A particle in a convex octagon

The vertices are A(0, 0), B(3, 0), C(6, 1), D(8, 2), E(8, 6), F(5, 8), G(4, 7) and H(0, 1). Bound the lowest eigenvalue λ of the continuum −∇² with hard walls.

Bounds are rounded outwards (lower ones down, upper ones up), and mean energies are rounded up. Gaps and errors come from the printed bounds.

Each side has a linear function d that vanishes on it, and a point's distance from it is d/|∇d|.

side | function | length | value at (5, 4) | length/distance
AB | d₁ = y | 3 | 4 | 3/4
BC | d₂ = 3y + 3 − x | √10 | 10 | 1
CD | d₃ = 2y + 4 − x | √5 | 7 | 5/7
DE | d₄ = 8 − x | 4 | 3 | 4/3
EF | d₅ = 34 − 2x − 3y | √13 | 12 | 13/12
FG | d₆ = x + 3 − y | √2 | 4 | 1/2
GH | d₇ = 3x + 2 − 2y | 2√13 | 9 | 26/9
HA | d₈ = x | 1 | 5 | 1/5

The area is S = 40, the perimeter P = 25.629, and the last column adds up to Q = 8.4698. As d₃ + 2d₄ + d₇ = 22, the inradius is R ≤ 22/(√5 + 2 + √13) ≤ 2.806. With j = 2.4048255… the first zero of J₀, the classical inequalities for convex regions give:

name | inequality | bound
Hersch | λ ≥ (π/2R)² | 0.3133
Makai | λ ≥ (πP/4S)² | 0.2532
Faber–Krahn | λ ≥ πj²/S | 0.4542
Pólya–Szegő | λ ≤ j²Q/2S | 0.6123
Pólya | λ ≤ (πP/2S)² | 1.013

Next, |∇ψ|² = (1/10)(∂xψ + 3∂yψ)² + (1/10)(3∂xψ − ∂yψ)². The longest chords in these directions are (8/3)×(1, 3) (between F and (7/3, 0)) and 2×(3, −1) (between D and (2, 4)). On a chord t×v, the squared derivative along v costs at least π²/t², so λ ≥ π²(9/640 + 1/40) ≥ 0.3855.

Barta's bound is the infimum of −∇²φ/φ for a positive φ. With φ = d₁^0.4 d₂^0.3 d₃^0.6 d₄^0.5 d₅^0.7 d₆^0.7 d₇^0.3 d₈^0.7 that ratio is

0.24/d₁² + 2.1/d₂² + 1.2/d₃² + 0.25/d₄² + 2.73/d₅² + 0.42/d₆² + 2.73/d₇² + 0.21/d₈² − 0.72/(d₁d₂) − 0.96/(d₁d₃) + 1.68/(d₁d₅) + 0.56/(d₁d₆) + 0.48/(d₁d₇) − 2.52/(d₂d₃) − 0.3/(d₂d₄) + 2.94/(d₂d₅) + 1.68/(d₂d₆) + 1.62/(d₂d₇) + 0.42/(d₂d₈) − 0.6/(d₃d₄) + 3.36/(d₃d₅) + 2.52/(d₃d₆) + 2.52/(d₃d₇) + 0.84/(d₃d₈) − 1.4/(d₄d₅) + 0.7/(d₄d₆) + 0.9/(d₄d₇) + 0.7/(d₄d₈) − 0.98/(d₅d₆) + 1.96/(d₅d₈) − 2.1/(d₆d₇) − 0.98/(d₆d₈) − 1.26/(d₇d₈).

Exact Bernstein coefficients on 15 triangles show it to be at least 0.392. At (4.7, 3.8), where d = (3.8, 9.7, 6.9, 3.3, 13.2, 3.9, 8.5, 4.7), it is 0.3936. This bound is below Faber–Krahn's.

Crouzeix–Raviart elements prove λ₂ ≥ 1.06, so Temple's bound is mean − variance/(1.06 − mean). The trial states are d₁d₂d₃d₄d₅d₆d₇d₈ times a polynomial. The mean energy and variance below belong to the polynomial that is best for Temple, and Rayleigh's upper bound has its own.

degree | terms | mean | variance | Temple | Rayleigh | gap/Rayleigh | time
0 | 1 | 0.6436 | 0.303 | no bound | 0.6436 | – | 7 ms
1 | 3 | 0.6392 | 0.289 | no bound | 0.6246 | – | 8 ms
2 | 6 | 0.6190 | 0.252 | 0.0475 | 0.5800 | 92% | 9 ms
4 | 15 | 0.6043 | 0.2138 | 0.1351 | 0.5579 | 76% | 10 ms
6 | 28 | 0.5996 | 0.1833 | 0.2014 | 0.5493 | 63% | 20 ms
8 | 45 | 0.5976 | 0.1635 | 0.2440 | 0.5455 | 55% | 50 ms

Lehmann–Goerisch with 1126 quintic finite-element functions gives 0.5417085 ≤ λ ≤ 0.5417090. Measured from the latter, Temple's error at degree 8 is about 79 times Rayleigh's. At C, with 171.9°, ψ grows as r^1.05, but these polynomials as r².